Choosing moments to bound the energy of biphenylene in the Hubbard model

The molecule is C₁₂H₈, with the SMILES C1=CC=C2C(=C1)C1=CC=CC=C21. Its 12 carbons, numbered in that order, have one π orbital each, and the 14 bonds are 1–2–3–4–5–6, 7–8–9–10–11–12, 1–6, 4–12, 5–7 and 7–12. The Hamiltonian is H = −t Σ hᵢⱼ + U Σ nᵢ↑nᵢ↓, where hᵢⱼ = Σσ (c†ᵢσ cⱼσ + h.c.) hops along a bond. Here t = 1 and U = 8, so energies are in units of t.

E₀ is the lowest energy of this finite lattice model with 12 π electrons. Which of 10 families of constraints raise a lower bound on it most cheaply?

Bounds are rounded outwards (lower ones down, upper ones up), and in the table of candidates, shares between 1.5% and 2% are rounded down. Unless stated otherwise, gaps and percentages come from the printed numbers.

The Hückel levels are ±2.5321, ±1.8019, ±1.3473, ±1.2470, ±0.8794 and ±0.4450, so 12 free electrons close a shell below a gap of 0.8900, at a total of −16.51. With the interaction, the best determinant found, which breaks spin symmetry with |n↑ − n↓| up to 0.94, gives E₀ ≤ −3.4103, and a Lanczos vector of spin 0 over 853,776 determinants gives E₀ ≤ −4.4304. Their difference, 1.0201, serves as the correlation energy.

A ground state makes the matrix ⟨A†B⟩ positive semidefinite for A, B in any list of operators, and has ⟨A†(Σnᵢ − 12)⟩ = 0, so the least ⟨H⟩ under these conditions is a lower bound. The first list has 1, cᵢσ, nᵢ, nᵢ↑nᵢ↓, cᵢ↑cᵢ↓, the spins Sᵢ and their adjoints. Averaging over spin rotations, particle–hole conjugation and the four permutations of the atoms that preserve H leaves 99 unknown moments, and the bound is −16.5055, which up to rounding is no better than dropping the interaction. No state has the optimal moments found. They make atom 1 empty, single and double with probabilities p₀ = 0.000, p₁ = 1.000 and p₂ = 0.000, for which Cauchy–Schwarz limits √(⟨h₁₂⟩² + ⟨h₁₆⟩²) to √(8p₁)(√p₀ + √p₂) = 0.00, yet they have √(1.381² + 1.242²) = 1.86.

At atom 4 the equations of motion are
  [c₄↑, H] = −c₃↑ − c₅↑ − c₁₂↑ + 8n₄↓c₄↑,
  [n₄↓c₄↑, H] = 8n₄↓c₄↑ − (n₄↓c₃↑ − S⁻₄c₃↓ + c†₃↓c₄↑c₄↓) − (n₄↓c₅↑ − S⁻₄c₅↓ + c†₅↓c₄↑c₄↓) − (n₄↓c₁₂↑ − S⁻₄c₁₂↓ + c†₁₂↓c₄↑c₄↓).
They suggest some of these 10 candidates, each taken together with adjoints, spin-rotated images and i ↔ j:
- Hubbard operators: nᵢ↓cᵢ↑ on the 12 atoms
- bond hops: c†ᵢσ cⱼσ′ on the 14 bonds
- bond pairs: cᵢσ cⱼσ′ on the 14 bonds
- spin-dressed electrons: Sᶻᵢcⱼ↑ + S⁻ᵢcⱼ↓ on the 14 bonds
- charge-dressed electrons: nᵢcⱼ↑ on the 14 bonds
- exchange operators: Sᵢ·Sⱼ on the 14 bonds
- spin-dressed Hubbard operators: Sᶻᵢ(nⱼ↓ − ½)cⱼ↑ + S⁻ᵢ(nⱼ↑ − ½)cⱼ↓ on the 14 bonds
- distant spin dressings: Sᶻᵢcₖ↑ + S⁻ᵢcₖ↓ on the 18 pairs i, k two bonds apart
- distant charge dressings: nᵢcₖ↑ on the 18 pairs i, k two bonds apart
- three-site density matrices: ρ ⪰ 0 on the 20 connected triples

Each round tries every candidate left. The table gives the share of the remaining gap that it closes, and in brackets the moments that it adds. Of those that close at least 2% and a third of the round's largest share, the best per added moment is kept. A row ends when its family is kept. We stop after six rounds. Figures for sets whose bounds aren't printed use unrounded values.

candidate | round 1 | round 2 | round 3 | round 4 | round 5 | round 6
Hubbard operators | 88% (27)
bond hops | 82% (144) | 0% (144) | 13% (139) | 0.3% (119) | 0% (119) | 1% (119)
bond pairs | 64% (58) | 0% (58) | 0% (53) | 0.3% (48) | 0% (48) | 0% (48)
spin-dressed electrons | 0% (86) | 51% (116)
charge-dressed electrons | 79% (86) | 17% (116) | 1.9% (187) | 7% (162) | 4% (233) | 5% (315)
exchange operators | 0% (64) | 0% (64) | 0% (64) | 0% (49) | 0% (49) | 0% (49)
spin-dressed Hubbard operators | 0% (96) | 43% (116) | 21% (182) | 42% (162)
distant spin dressings | 0% (125) | 19% (170) | 49% (276) | 21% (266) | 29% (348)
distant charge dressings | 0% (125) | 1% (170) | 1% (274) | 2% (254) | 1.7% (336) | 2% (498)
three-site density matrices | 83% (184) | 25% (170) | 36% (145)

round | added | moments | largest block | seconds for the kept set | E₀ ≥ | gap/correlation energy
1 | Hubbard operators | 126 | 6 | 0.03 | −5.8416 | 138%
2 | spin-dressed electrons | 242 | 13 | 0.06 | −5.1164 | 67%
3 | three-site density matrices | 387 | 13 | 0.2 | −4.8674 | 43%
4 | spin-dressed Hubbard operators | 549 | 20 | 0.2 | −4.6841 | 25%
5 | distant spin dressings | 897 | 29 | 0.6 | −4.6094 | 18%
6 | charge-dressed electrons | 1212 | 36 | 1.1 | −4.6013 | 17%

The spin-dressed electrons work together with the Hubbard operators: they raise the bound by under 0.001 in round 1, but by 0.7252 in round 2. Once the Hubbard operators are in, the gain from three-site density matrices falls from 10.050 to 0.357. Leaving one family out of the final set multiplies its gap by 3.6 (Hubbard operators), 1.78 (spin-dressed electrons), 1.11 (three-site density matrices), 1.84 (spin-dressed Hubbard operators), 1.42 (distant spin dressings) and 1.05 (charge-dressed electrons).

Here are some uncertified moments of the optima found, beside the symmetry-averaged trial state's. Spin correlations are left out where the energy needn't fix them yet.

moment | round 1 | round 2 | round 6 | trial state
⟨n₁↑n₁↓⟩ | 0.042 | 0.040 | 0.039 | 0.039
⟨n₃↑n₃↓⟩ | 0.041 | 0.040 | 0.040 | 0.039
⟨n₄↑n₄↓⟩ | 0.051 | 0.050 | 0.050 | 0.047
⟨h₁₂⟩ | 0.767 | 0.692 | 0.650 | 0.636
⟨h₁₆⟩ | 0.771 | 0.720 | 0.666 | 0.660
⟨h₃₄⟩ | 0.736 | 0.684 | 0.658 | 0.623
⟨h₄₅⟩ | 0.642 | 0.583 | 0.545 | 0.550
⟨h₄,₁₂⟩ | 0.632 | 0.557 | 0.514 | 0.446
⟨S₁·S₂⟩ | – | −0.478 | −0.420 | −0.403
⟨S₁·S₆⟩ | – | −0.504 | −0.436 | −0.429
⟨S₃·S₄⟩ | – | −0.467 | −0.415 | −0.384
⟨S₄·S₅⟩ | – | −0.399 | −0.312 | −0.336

The mean occupations per one-electron orbital, each rounded on its own, are:

level | round 1 | round 2 | round 6 | trial state
−2.5321 | 1.785 | 1.698 | 1.663 | 1.642
−1.8019 | 1.669 | 1.605 | 1.575 | 1.558
−1.3473 | 1.559 | 1.521 | 1.480 | 1.458
−1.2470 | 1.529 | 1.502 | 1.469 | 1.433
−0.8794 | 1.403 | 1.401 | 1.365 | 1.357
−0.4450 | 1.217 | 1.230 | 1.205 | 1.210
0.4450 | 0.783 | 0.770 | 0.795 | 0.790
0.8794 | 0.598 | 0.599 | 0.635 | 0.643
1.2470 | 0.471 | 0.498 | 0.531 | 0.567
1.3473 | 0.441 | 0.479 | 0.520 | 0.542
1.8019 | 0.331 | 0.395 | 0.425 | 0.442
2.5321 | 0.215 | 0.302 | 0.337 | 0.358

With the multipliers checked in interval arithmetic, the families kept give −4.6013 ≤ E₀ ≤ −4.4304. For other values of U, here is the bracket with the first list and Hubbard operators, and the share of it that one more family closes.

U | 1 | 2 | 4 | 16
E₀ ≤ | −13.703 | −11.307 | −7.782 | −2.314
E₀ ≥ | −13.861 | −11.826 | −8.972 | −3.305
bond hops | 0% | 0% | 0% | 0%
bond pairs | 0% | 0% | 0% | 0%
spin-dressed electrons | 51% | 54% | 51% | 55%
charge-dressed electrons | 19% | 18% | 18% | 16%
exchange operators | 0% | 0% | 0% | 0%
spin-dressed Hubbard operators | 18% | 20% | 26% | 56%
distant spin dressings | 32% | 29% | 24% | 12%
distant charge dressings | 14% | 9% | 4% | 0.2%
three-site density matrices | 8% | 10% | 15% | 36%